Testing a local energy with a kink for a quartic-plus-sextic potential on the line

(a) A particle on the line has H = −d²/dx² + V with V = 4x⁶ − 4x⁴ (ħ²/2m = 1). E₀ is its lowest energy. It is claimed that ξ = exp(|x|/4 − 5x²/16 − |x|³/3) has Hξ/ξ ≥ C = 9/16 for x ≠ 0, and hence that E₀ ≥ C. Check the argument and its conclusion.
(b) As in (a), with V = 4x⁶ − 9x⁴, ξ = exp(|x|/4 + 3x²/2 − |x|³) and C = −49/16.

Bounds are rounded outwards (lower ones down, upper ones up). Gaps and percentages come from the rounded numbers as printed.

(a) The ground state has no node, so work among even states. By symmetry all formulas are written for x > 0.

With W = −ξ′/ξ = x² + 5x/8 − 1/4 and U = V + W′ − W²,
  W′ = 2x + 5/8 and W² = x⁴ + 5x³/4 − 7x²/64 − 5x/16 + 1/16
  U = 4x⁶ − 5x⁴ − 5x³/4 + 7x²/64 + 37x/16 + 9/16
  U − 9/16 = 4x⁶ − 5x⁴ − 5x³/4 + 7x²/64 + 37x/16 = x²(x − 11/12)²(4x² + 22x/3 + 61/12) + (103/54)x(x − 899/824)² + 14975x/355968 ≥ 0
so the premise is right. But W jumps from 1/4 to −1/4 at the origin, which adds −(1/2)δ(x) to U. The argument proves only H + (1/2)δ(x) ≥ 9/16.

For real W(x), integrating ‖ψ′ + Wψ‖² by parts gives H = A†A + U, with A = d/dx + W and U = V + W′ − W² (W(0) = 0 leaves no boundary term). As A†A ≥ 0, E₀ ≥ inf U, and a number lies under U if the difference can be written with no negative term. With W = bx³ + ax, U = (4 − b²)x⁶ − (2ab + 4)x⁴ + (3b − a²)x² + a, and inf U is largest near a = 0.725 and b = 1.01. For W = x³ + 2x/3,
  W′ = 3x² + 2/3 and W² = x⁶ + 4x⁴/3 + 4x²/9
  U = 3x⁶ − 16x⁴/3 + 23x²/9 + 2/3
  U − 2/3 = 3x⁶ − 16x⁴/3 + 23x²/9 = 3x²(x² − 8/9)² + 5x²/27 ≥ 0
so E₀ ≥ 2/3 > 0.666. That exceeds C, so the conclusion happens to be true.

Upper bound. The mean energy of any trial state is at least E₀. The state ψ = e^(−ax²/2) has ⟨xⁿ⁺²⟩/⟨xⁿ⟩ = (n + 1)/(2a), and kinetic energy a/2. So ⟨H⟩ = a/2 + 15/(2a³) − 3/a², which has a minimum near a = 2.11, and a = 2 gives E₀ ≤ 1 + 15/16 − 3/4 = 19/16 < 1.188.

A more flexible state does better. Take ψ = (1 + 3x²/2)φ with φ = e^(−7x²/4), so that ψ′/φ = −21x³/4 − x/2. Averaging over the normalized φ², ⟨xⁿ⁺²⟩/⟨xⁿ⟩ = (n + 1)/7, so ⟨x²⟩ = 1/7, ⟨x⁴⟩ = 3/49, ⟨x⁶⟩ = 15/343, ⟨x⁸⟩ = 15/343 and ⟨x¹⁰⟩ = 135/2401. Then
  norm = ⟨9x⁴/4 + 3x² + 1⟩ = 27/196 + 3/7 + 1 = 307/196
  kinetic = ⟨441x⁶/16 + 21x⁴/4 + x²/4⟩ = 135/112 + 9/28 + 1/28 = 25/16
  potential = ⟨9x¹⁰ + 3x⁸ − 8x⁶ − 4x⁴⟩ = 1215/2401 + 45/343 − 120/343 − 12/49 = 102/2401
and E₀ ≤ (25/16 + 102/2401)/(307/196) = 61657/60172 < 1.025.

So 0.666 ≤ E₀ ≤ 1.025, a gap of 23% of the zero-point energy (1.57). Numerically (uncertified) E₀ ≈ 0.9778. On the same scale the lower bound misses it by 20%, and the upper bounds 1.188 and 1.025 by 13% and 3.0%. C = 0.5625 lies below the numerical E₀ by 26% of that scale.

(b) With W = −ξ′/ξ = 3x² − 3x − 1/4 and U = V + W′ − W²,
  W′ = 6x − 3 and W² = 9x⁴ − 18x³ + 15x²/2 + 3x/2 + 1/16
  U = 4x⁶ − 18x⁴ + 18x³ − 15x²/2 + 9x/2 − 49/16
  U + 49/16 = 4x⁶ − 18x⁴ + 18x³ − 15x²/2 + 9x/2 = (25/8)x(x − 6/5)² + x³(x − 4/3)²(4x + 8/3) + 8x³(x − 9/8)² + x³/108 ≥ 0
so the premise is right. But W jumps from 1/4 to −1/4 at the origin, which adds −(1/2)δ(x) to U. The argument proves only H + (1/2)δ(x) ≥ −49/16.

With W = bx³ + ax, U = (4 − b²)x⁶ − (2ab + 9)x⁴ + (3b − a²)x² + a, and inf U is largest near a = −1.76 and b = 1.76. For W = 7x³/4 − 7x/4,
  W′ = 21x²/4 − 7/4 and W² = 49x⁶/16 − 49x⁴/8 + 49x²/16
  U = 15x⁶/16 − 23x⁴/8 + 35x²/16 − 7/4
  U + 15/8 = 15x⁶/16 − 23x⁴/8 + 35x²/16 + 1/8 = (15/16)x²(x² − 8/5)² + (1/8)(x² − 1)² + 3x²/80 ≥ 0
so E₀ ≥ −15/8 > −1.88. That exceeds C, so the conclusion happens to be true.

Upper bound. The state ψ = e^(−ax²/2) has ⟨xⁿ⁺²⟩/⟨xⁿ⟩ = (n + 1)/(2a), and kinetic energy a/2. So ⟨H⟩ = a/2 + 15/(2a³) − 27/(4a²), which has a minimum near a = 1.49, and a = 2 gives E₀ ≤ 1 + 15/16 − 27/16 = 1/4 = 0.25.

A more flexible state does better. Take ψ = (1 + 4x²)φ with φ = e^(−3x²/2), so that ψ′/φ = 5x − 12x³. Averaging over the normalized φ², ⟨xⁿ⁺²⟩/⟨xⁿ⟩ = (n + 1)/6, so ⟨x²⟩ = 1/6, ⟨x⁴⟩ = 1/12, ⟨x⁶⟩ = 5/72, ⟨x⁸⟩ = 35/432 and ⟨x¹⁰⟩ = 35/288. Then
  norm = ⟨16x⁴ + 8x² + 1⟩ = 4/3 + 4/3 + 1 = 11/3
  kinetic = ⟨144x⁶ − 120x⁴ + 25x²⟩ = 10 − 10 + 25/6 = 25/6
  potential = ⟨64x¹⁰ − 112x⁸ − 68x⁶ − 9x⁴⟩ = 70/9 − 245/27 − 85/18 − 3/4 = −731/108
and E₀ ≤ (25/6 − 731/108)/(11/3) = −281/396 < −0.70.

So −1.88 ≤ E₀ ≤ −0.70, a gap of 22% of the zero-point energy (5.32). Numerically (uncertified) E₀ ≈ −1.429. On the same scale the lower bound misses it by 8.5%, and the upper bounds 0.25 and −0.70 by 32% and 14%. C ≈ −3.063 lies below the numerical E₀ by 31% of that scale.